One proton and five neutrons in the 0h11/2 shell with a Gaussian force: bounds on the lowest I = 7, T = 2 level

One proton and five neutrons occupy one j = 11/2 orbit, a finite basis of 24 states. In MeV,
H = −2 n₀ − 1.87 n₁ − 1.66 n₂ − 1.43 n₃ − 1.21 n₄ − 1.04 n₅ − 0.92 n₆ − 0.84 n₇ − 0.82 n₈ − 0.85 n₉ − 0.98 n₁₀ − 1.55 n₁₁,
where n_J counts the pairs of angular momentum J = 0, …, 11 (isospin 1 for even J, 0 for odd). The pair energies come, scaled and rounded, from an attraction ∝ exp(−r²/μ²) that is the same in all partial waves, with μ = 1.5 in units of the oscillator length. Bound E, the lowest of the 39 levels with total spin I = 7 and isospin T = 2.

Bounds are rounded outwards (lower ones down, upper ones up), and the certificate's collected terms down. Gaps and percentages come from the printed numbers.

⟨H⟩ depends only on the mean n_J ≥ 0, so minimizing it under any conditions that every state obeys bounds E from below. There are 6·5/2 = 15 pairs, so E ≥ 15·(−2) = −30. Written as a sum over pairs, T² fixes Y = n₀ + n₂ + n₄ + n₆ + n₈ + n₁₀ at T(T + 1)/2 + 3·6·4/8 = 12. Likewise I² fixes X = 2 n₁ + 6 n₂ + 12 n₃ + 20 n₄ + 30 n₅ + 42 n₆ + 56 n₇ + 72 n₈ + 90 n₉ + 110 n₁₀ + 132 n₁₁ at I(I + 1) + 6·4·j(j + 1) = 56 + 858 = 914. These sum rules give −23.85, at n₀ = 401/55, n₁₀ = 259/55 and n₁₁ = 3.

The square of the rank-k multipole operator (k = 2, …, 11) can't be negative. Recoupled into pairs, it is G_k = 6 + 2 Σ R_k(J) n_J ≥ 0, with R_k(J) = −12(−1)^J{11/2 11/2 J; 11/2 11/2 k} (a 6j symbol). The isovector one (k ≥ 1) is G′_k = 18 + 2 (Σ_(J even) − 3 Σ_(J odd)) R_k(J) n_J ≥ 0. The SO(5) quasi-spin Casimir gives n₀ = [(6 − v)(24 − v)/4 + t(t + 1) − 6]/12 at seniority v and reduced isospin t. State counting allows (v, t) = (2, 0), (4, 2), (4, 1) and (6, 2), with n₀ = 4/3, 5/6, 1/2 and 0, so n₀ ≤ 4/3.

Of these 22 inequalities the minimum violates nine. Each step imposes the violated one that raises the bound most. Only the closest runners-up are named, and bounds come from the unrounded minima.
1. G₃ = 6 − (6006 n₀ + 4998 n₁ + 3198 n₂ + 1006 n₃ − 1058 n₄ − 2450 n₅ − 2730 n₆ − 1722 n₇ + 294 n₈ + 2358 n₉ + 2574 n₁₀ − 2178 n₁₁)/3003 is −10.4 there. Imposing G₃ ≥ 0 gives E ≥ −20.94, at n₀ ≈ 4.680, n₆ ≈ 4.223, n₁₀ ≈ 3.097 and n₁₁ = 3. In its place, G₁₁ (which was −8.6) would give −21.98, n₀ ≤ 4/3 would give −22.06 and G₅ (which was −11) would give −22.20.
2. G₁₁ = 6 − (1352078 n₀ − 1144066 n₁ + 817190 n₂ − 490314 n₃ + 245157 n₄ − 100947 n₅ + 33649 n₆ − 8855 n₇ + 1771 n₈ − 253 n₉ + 23 n₁₀ − n₁₁)/676039 is −3.57 there. Imposing G₁₁ ≥ 0 gives E ≥ −20.32, at n₁ ≈ 0.352, n₂ ≈ 4.49, n₄ ≈ 3.21, n₁₀ ≈ 4.30 and n₁₁ ≈ 2.65. In its place, G′₁ (which was −6.7) would give −20.39, n₀ ≤ 4/3 would give −20.78 and G₉ (which was −6.7) would give −20.89.
3. G′₁ = 18 − (286 n₀ − 834 n₁ + 262 n₂ − 714 n₃ + 206 n₄ − 498 n₅ + 118 n₆ − 186 n₇ − 2 n₈ + 222 n₉ − 154 n₁₀ + 726 n₁₁)/143 is −1.62 there. Imposing G′₁ ≥ 0 gives E ≥ −20.31, at n₀ ≈ 1.78, n₁ ≈ 0.463, n₂ ≈ 1.31, n₄ ≈ 4.56, n₁₀ ≈ 4.36 and n₁₁ ≈ 2.54.
4. Imposing n₀ ≤ 4/3 gives E ≥ −20.28, at n₀ = 4/3, n₁ ≈ 0.4635, n₂ ≈ 2.028, n₄ ≈ 4.269, n₁₀ ≈ 4.370 and n₁₁ ≈ 2.537.
Now all 22 hold, and G₁₁ is no longer tight. For a certificate, subtract the conditions with rounded multipliers, collect terms, and give all 15 pairs the lowest coefficient:
H ≥ H − 0.258 G₃ − 0.07422 G′₁ − 0.0626 (4/3 − n₀) − 0.6084 (Y − 12) − 0.003947 (X − 914)
≥ 7.9409 − 1.8814 n₀ − 1.8814 n₁ − 1.8814 n₂ − 1.7616 n₃ − 1.8814 n₄ − 1.6274 n₅ − 1.8675 n₆ − 1.3056 n₇ − 1.6884 n₈ − 0.8875 n₉ − 1.8814 n₁₀ − 1.8814 n₁₁
≥ 7.9409 − 15·1.8814 ≥ −20.29. The unrounded certificate, which isn't printed, proves the stronger −20.28.
Leaving out one group at a time, the linear program falls to −21.81 without the odd-rank G_k, to −20.32 without the G′_k and to −20.31 without seniority, and can spare the even-rank G_k.

Trial states in this sector bound E from above. One of greatest G₂, with n_J ≈ 0.50, 0.27, 1.68, 0.51, 2.53, 0.43, 1.78, 0.23, 1.64, 0.07, 3.87, 1.49, gives E ≤ −17.87. The best I = 7, T = 2 vector in 335 determinants (40 ms), with n_J ≈ 0.63, 0.30, 1.62, 0.48, 2.36, 0.35, 1.87, 0.29, 1.73, 0.09, 3.78, 1.49, gives E ≤ −17.90. The best vector's excess of 2.39 MeV over −20.29 comes from the certificate's terms (multiplier times value in the unrounded state), led by 0.07422·11.0 for G′₁ (34%), 0.258·2.92 for G₃ (32%), 0.193·1.73 for n₈ (14%), 0.5758·0.293 for n₇ (7%) and 0.9939·0.0923 for n₉ (4%).

For O of the form a†a†a† (T1) or a†a†a (T2), the three-body terms of O†O + OO† ≥ 0 cancel, which leaves 61 matrix conditions on the n_J, of size ≤ 12. Step 4 violates 13, above all T2 at rank 11/2 and isospin 1/2. That one implies −40 n₀ + 134 n₁ − 31 n₂ + 125 n₃ − 11 n₄ + 78 n₅ + 12 n₆ + 39 n₇ + 17 n₈ − 6 n₉ + 24 n₁₀ − 34 n₁₁ ≥ 0, where step 4 has −82, and this cut alone gives −19.97. With all 61, a minimum (uncertified) has n_J ≈ 1.33, 0.54, 1.66, 0.26, 3.15, 0.00, 1.17, 0.00, 0.47, 0.00, 4.22, 2.20.
conditions | E ≥ | gap | time
sum rules | −23.85 | 286% | <1 ms
linear program | −20.28 | 114% | 2 ms
+ T1 | −20.28 | 114% | 30 ms
+ T2 | −19.62 | 83% | 90 ms
Gaps to the upper bound are shares of the 2.08 MeV of binding below −15.82, the mean energy of all T = 2 states. So −19.62 ≤ E ≤ −17.90 MeV, with the lower bound from the T2 row, whose own certificate isn't printed.

Nearby spins have these numbers of levels, two lower bounds and upper bound.
I | levels | linear program | + T1, T2 | E ≤
3 | 26 | −20.46 | −19.82 | −18.32
4 | 29 | −20.43 | −19.80 | −18.25
5 | 36 | −20.39 | −19.75 | −18.13
6 | 35 | −20.35 | −19.70 | −18.02
7 | 39 | −20.28 | −19.62 | −17.90
8 | 37 | −20.23 | −19.55 | −17.84
9 | 37 | −20.15 | −19.46 | −18.33
10 | 33 | −20.08 | −19.37 | −18.15
A further trial vector, of unrestricted spin, puts the lowest T = 2 level at or below −18.34. Run on all 24 possible spins, listed or not, the linear program leaves I ≤ 20 for it, the least bound among the rest being −18.24 at I = 21. Adding T1 and T2 leaves I ≤ 16, the least bound among the rest being −18.24 at I = 21, where only the linear program was run.